How low can the lattice energy of rigid-ion Sr₂Nb₂O₇ be, over all crystal structures?

Ions are modelled as classical hard spheres with central point charges: Sr²⁺ of radius 1.2 Å, Nb⁵⁺ of radius 0.65 Å and O²⁻ of radius 1.4 Å. Two ions that don't overlap have the energy Z_i Z_j/r, with r in Å, so the unit is e²/(4πε₀ Å), about 14.4 eV. The radii only define a model, which needn't reproduce a real compound. Bound E₀, the infimum of the Ewald energy per formula unit over all periodic arrangements with the composition Sr₂Nb₂O₇, at any density and with any cell.

Bounds are rounded outwards (lower ones down, upper ones up). Gaps come from the printed bounds.

Onsager spreads each charge over its ion's surface. By Newton's theorem no pair energy changes, and the total with the self-energies Z²/(2R) is a nonnegative field energy. So E₀ ≥ −(8/1.2 + 50/0.65 + 28/1.4)/2 ≈ −(6.6667 + 76.9231 + 20)/2 ≥ −51.8. Shells of like sign may overlap, since that only lowers their repulsion. So the cations' shells can grow by δ if the anions' shrink by δ. The best δ solves 8/(1.2 + δ)² + 50/(0.65 + δ)² = 28/(1.4 − δ)², and δ = 0.54 gives E₀ ≥ −(8/1.74 + 50/1.19 + 28/0.86)/2 ≈ −(4.5977 + 42.0168 + 32.5581)/2 ≥ −39.59.

The contact distances are Sr–Sr 2.4, Sr–Nb 1.85, Sr–O 2.6, Nb–Nb 1.3, Nb–O 2.05, O–O 2.8, and the radius ratios are 0.86 and 0.46. Each structure type (or its antitype) below has its free parameters tuned within a range and is shrunk until ions touch. Only the nearest shells are listed.
type | O around Sr | O around Nb | touching, to 0.5% | volume (Å³) | E, at most
pyrochlore | 2 at 2.60, 6 at 3.25 | 6 at 2.19, 6 at 4.13 | Sr–O | 216 | −29.60
The first is Fd-3m (origin choice 1) with a = 12.01, Sr at (5/8, 5/8, 5/8), Nb at (1/8, 1/8, 1/8), O at (0.17, 0, 0) and (1/2, 1/2, 1/2).
The pyrochlore type lies 9.99 above the better smearing bound. No shells overlap in it, so all of that is field energy.

More generally, replace each pair energy by a smooth h_ij(r) that is no larger beyond contact. If the matrix of Fourier transforms ĥ_ij(k) is positive semidefinite, the sum of h over all pairs and self-pairs is a sum of squares over k, so E₀ ≥ −[2h_SrSr(0) + 2h_NbNb(0) + 7h_OO(0)]/2. A semidefinite program takes h_ij as a Gaussian-smoothed pair energy plus a polynomial in r² times a Gaussian, and interval arithmetic verifies it. Its dual is the relaxed optimum, a set of neighbour shells (uncertified, and counted only above 0.02 neighbours) that no crystal need have. Gaps are relative to the best lattice energy found.
method | O touching Sr | O touching Nb | h_SrSr(0), h_NbNb(0), h_OO(0) | lower bound | gap | seconds (per Gaussian width)
ionic radii | – | – | 3.333, 38.462, 2.857 | −51.8 | 75% | –
shifted radii | – | – | 2.299, 21.008, 4.651 | −39.59 | 34% | –
degree 3 | 1.2 | 10 | 1.915, 15.886, 4.794 | −34.58 | 17% | 0.4
degree 7 | 2.99 | 8.72 | 1.873, 15.730, 4.598 | −33.70 | 14% | 0.6
degree 15 | 3.16 | 8.58 | 1.864, 15.701, 4.587 | −33.62 | 14% | 1.1
degree 23 | 3.16 | 8.58 | 1.863, 15.701, 4.586 | −33.62 | 14% | 2.4
So −33.62 ≤ E₀ ≤ −29.60.

nearest shells | relaxed optimum | pyrochlore type
Sr around Sr | 3.93 at 6.88 | 6 at 4.25, 12 at 7.35
Nb around Sr | 4.02 at 4.06, 4.75 at 6.30 | 6 at 4.25, 6 at 6.00
O around Sr | 3.16 at 2.60, 6.16 at 4.34 | 2 at 2.60, 6 at 3.25
Nb around Nb | 11.7 at 3.52, 0.63 at 4.26 | 6 at 4.25, 12 at 7.35
O around Nb | 8.58 at 2.05, 20.2 at 3.75 | 6 at 2.19, 6 at 4.13
O around O | 12.1 at 2.80, 11.4 at 4.21 | 3.43 at 2.89, 3.43 at 3.30
Without the hard cores between like charges, the bound falls to −35.46, and the optimum has O–O pairs at 2.28.